BN¹¹⁺ at a bond length of 5, lowest δ state: a short moment bootstrap, with its complete proof

An electron moves around two fixed nuclei on the z axis: A, of charge 7, at z = −2.5, and B, of charge 5, at z = 2.5. Its distances are a from A and b from B. E is the lowest level with angular momentum 2 about the z axis. In atomic units, without the constant Coulomb energy between A and B,
  H = −∇²/2 + V, with V = −7/a − 5/b.
A large variational calculation gives a computed E, which guides the searches but is not used in the proofs. The task is to bound E from both sides without a basis set, by a proof that can be checked by hand.

Use the prolate spheroidal coordinates λ = (a + b)/5 and μ = (a − b)/5, and let p = λ² − μ², so that λ ≥ 1, −1 ≤ μ ≤ 1 and V = 4μ/(5p) − 24λ/(5p). The lowest state is unique and has no nodes beyond those that its symmetry forces, so it is χ times a function of λ and μ, where χ = (x + iy)². As ∇²χ = 0, ∇²(χf) = χΔf, where Δf = ∇²f + 2∇χ·∇f/χ. Then
  |∇λ|² = 4(λ² − 1)/(25p), |∇μ|² = 4(1 − μ²)/(25p), ∇λ·∇μ = 0, Δλ = 24λ/(25p), Δμ = −24μ/(25p).

Let ψ be the lowest state, ⟨X⟩ the mean of X with weight |ψ|², and g = ∇ ln(ψ/χ). For any function f, ⟨f(H − E)⟩ = 0, which after integrating by parts reads
  ⟨f|g|²/2 + f(V − E) − Δf/4⟩ = 0.
For any vector field Y, integrating by parts gives
  ⟨Y·g + div Y/2⟩ = 0,
where div includes the weight |χ|², so that div(h∇v) = ∇h·∇v + hΔv. Here Y and ∇f must stay bounded near the charges, have no jumps, and grow at most like a power, so that no boundary term is left. The bootstrap keeps a few of these identities, forgets that they come from a wave function, and allows any probability distribution of the configuration and of g that satisfies them. The bound is the lowest energy of any allowed distribution. An identity that this distribution already satisfies can't improve it alone. One that it violates may not either, if other distributions tie with it. To prove a bound, add the identities with multipliers, so that f and Y become sums. Completing the square in g gives
  ⟨f(V − E) − Δf/4 + div Y/2 − |Y|²/(2f)⟩ ≤ 0, provided that f ≥ 0.
So if the function in these brackets is nowhere negative with E₀ in place of E, then (E − E₀)⟨f⟩ ≥ 0, and E ≥ E₀. “Proved” means that this was verified rigorously for all configurations by Bernstein subdivision. Proved bounds are rounded outwards, the window comes from the printed bounds, and its percentage is rounded up. Limits are for ε → 0⁺, and a vanishing probability can still add to a mean that is large there. The distributions are rounded, so they meet even the kept identities only to within about 3% of their terms.

Each round scans a list of 18 simple identities for single additions, taking each f with its matching Y. It also looks for groups, by adding all the identities up to some degree and, if they gain, dropping the least useful in turn. It sets aside additions that gain too little, are numerically doubtful, or would bring more than 6 new identities or 12 in all. Of the rest it keeps the one with the largest estimate of ln(old gap/new gap)/(n + 1), even if another has a better bound. Here n is the number of identities added, and the gap is to the computed E. Any other additions shown are picked afterwards, and only if their bounds are worse and don't nearly tie. The tests on the distributions also come afterwards, and play no part in the choice.

Start with (1) and (2):
  (1) f = 1: ⟨|g|²⟩/2 + 4⟨μ/p⟩/5 − 24⟨λ/p⟩/5 − E = 0.
  (2) Y = ∇λ: ⟨∇λ·g⟩ + 12⟨λ/p⟩/25 = 0.
With f = 1 and Y = 11.7∇λ, E ≥ −11 is proved.
The allowed distribution with the lowest energy is about this one (computed), which no wave function has:
  probability 1 at λ = 1/ε + 1, μ = 0 (far away, in the midplane), with g = −11.7∇λ
  probability 7.8ε at λ = 1, μ = ε − 1 (at A), with g = −11.7∇λ

Round 1. Some of the candidate identities, tested on this distribution with E = −11:
  (3) Y = ∇μ: ⟨∇μ·g⟩ − 12⟨μ/p⟩/25 = 0.
    Here the left side is 0 + 1.87 ≈ 1.87.
  (4) Y = μ∇μ: ⟨μ∇μ·g⟩ + 2⟨1/p⟩/25 − 14⟨μ²/p⟩/25 = 0.
    Here the left side is 0 + 0.31 − 2.18 ≈ −1.87.
  (5) Y = λ∇μ: ⟨λ∇μ·g⟩ − 12⟨λμ/p⟩/25 = 0.
    Here the left side is 0 + 1.87 ≈ 1.87.
  (6) Y = μ∇λ: ⟨μ∇λ·g⟩ + 12⟨λμ/p⟩/25 = 0.
    Here the left side is 0 − 1.87 ≈ −1.87.
  (7) Y = λμ∇μ: ⟨λμ∇μ·g⟩ + 2⟨λ/p⟩/25 − 14⟨λμ²/p⟩/25 = 0.
    Here the left side is 0 + 0.31 − 2.18 ≈ −1.87.
Adding identities to those kept so far would give (computed):
  (3): E ≥ −8.0
  (4): E ≥ −3.9
  (5): E ≥ −8.3
  (6): no gain (meaning under about 1% of what is left to gain)
  (7): E ≥ −4.0
Keep (4). The optimum is near f = 1 and Y = 6.35∇λ − 6.66μ∇μ.
The search goes on, and adds identities in four more rounds. A short proof is then sought for each round in turn, from the last back, and this is the latest round that gives one. The best bound proved along the way, by Bernstein subdivision, is E ≥ −3.7083, with f = 1 − 0.148λ − 0.716μ + 0.04λ² and Y = (5.341 − 4μ − 0.3λμ)∇λ + (4.24 − 1.04λ − 5.538μ + 0.3λ² − 0.3μ²)∇μ.

For a short proof, settle for E₀ = −3.94. Try larger and larger scales for the multipliers, rounding them to whole numbers one at a time and optimizing the rest again. The shortest proof found has f = 3 and Y = 19∇λ − 20μ∇μ. Then
  Δf = 0
  div Y = −8(10 − 57λ − 70μ²)/(25p)
  |Y|² = 1444(λ² − 1)/(25p) + 64μ²(1 − μ²)/p
  U = f(V − E₀) − Δf/4 + div Y/2 = 0.02(591p − 8(10 + 33λ − 15μ − 70μ²))/p
No term of f is negative, so it remains to show that 2fU ≥ |Y|². Multiply by D = 25(λ² − μ²), which is positive:
  2DU = −80 − 264λ + 120μ + 591λ² − 31μ²
  D|Y|² = −1444 + 1444λ² + 1600μ² − 1600μ⁴
  N = D(2fU − |Y|²) = 1204 − 792λ + 360μ + 329λ² − 1693μ² + 1600μ⁴
N/(Df²) is lowest near λ = 1.2, μ = −0.77, so try simple squares, including some that are small there, along with factors that can't be negative in any configuration, and choose among them by linear programming:
  N = 64(3 − 5μ²)² + 99(5 − 4λ)²/5 + 20(7 + 9μ)²/7 + 7(λ² − 1) + 5(λ² − μ²) + λ²/5 + 4μ²/7
In the final forms, every term is a product of squares and of factors that are nonnegative in the allowed ranges, so N ≥ 0 everywhere, and E ≥ −3.94.

For an upper bound, try ψ = χP exp(−S), with S = αλ and P a polynomial. With the parameters optimized (computed), a constant polynomial gives −2.890. Add up to three more terms, one at a time, for as long as each closes at least 5% of the gap to the computed E and leaves the working short.
For the first of them, 10 candidates are tried. The best, and a few of those that do clearly worse, would give:
  λ³: −2.890
  μ⁴: −3.184
  μ³: −3.226
  λ²μ²: −3.126
  λμ: −3.110
Keep μ³.
The other nine are tried for the next term, and are listed in the same way:
  λ³: −3.226
  μ⁴: −3.657
  μ²: −3.562
Keep μ⁴.
The other eight are tried for the next term. The best, μ², would give −3.658, which gains too little, so it is not kept.

Take S = 6λ and P = 1 − 25μ³ + 32μ⁴. By the variational principle E ≤ ⟨WP² + |∇P|²/2⟩/⟨P²⟩, where ⟨X⟩ is now the mean of X with weight |χ|² exp(−2S). Here
  W = V + ΔS/2 − |∇S|²/2 = 4(18 − 12λ + 5μ − 18λ²)/(25p)
  P² = 1 − 50μ³ + 64μ⁴ + 625μ⁶ − 1600μ⁷ + 1024μ⁸
  |∇P|²/2 = 2(5625μ⁴ − 19200μ⁵ + 10759μ⁶ + 19200μ⁷ − 16384μ⁸)/(25p)
The volume element times |χ|² is proportional to (1 − μ²)²(λ² − 1)²(λ² − μ²), with μ from −1 to 1 and λ from 1 to ∞. Every integrand is then a polynomial times exp(−kλ), and the integrals Aₙ of λⁿ exp(−kλ) obey Aₙ = A₀ + nAₙ₋₁/k.
With the exact means, ⟨P²⟩ ≈ 21.629 and ⟨WP² + |∇P|²/2⟩ ≈ −79.024, which proves E ≤ −3.653.

Together, −3.94 ≤ E ≤ −3.653, a window of 0.287. The continuum for this symmetry starts at 0, so the state is bound, and the window is at most 7.9% of its binding energy.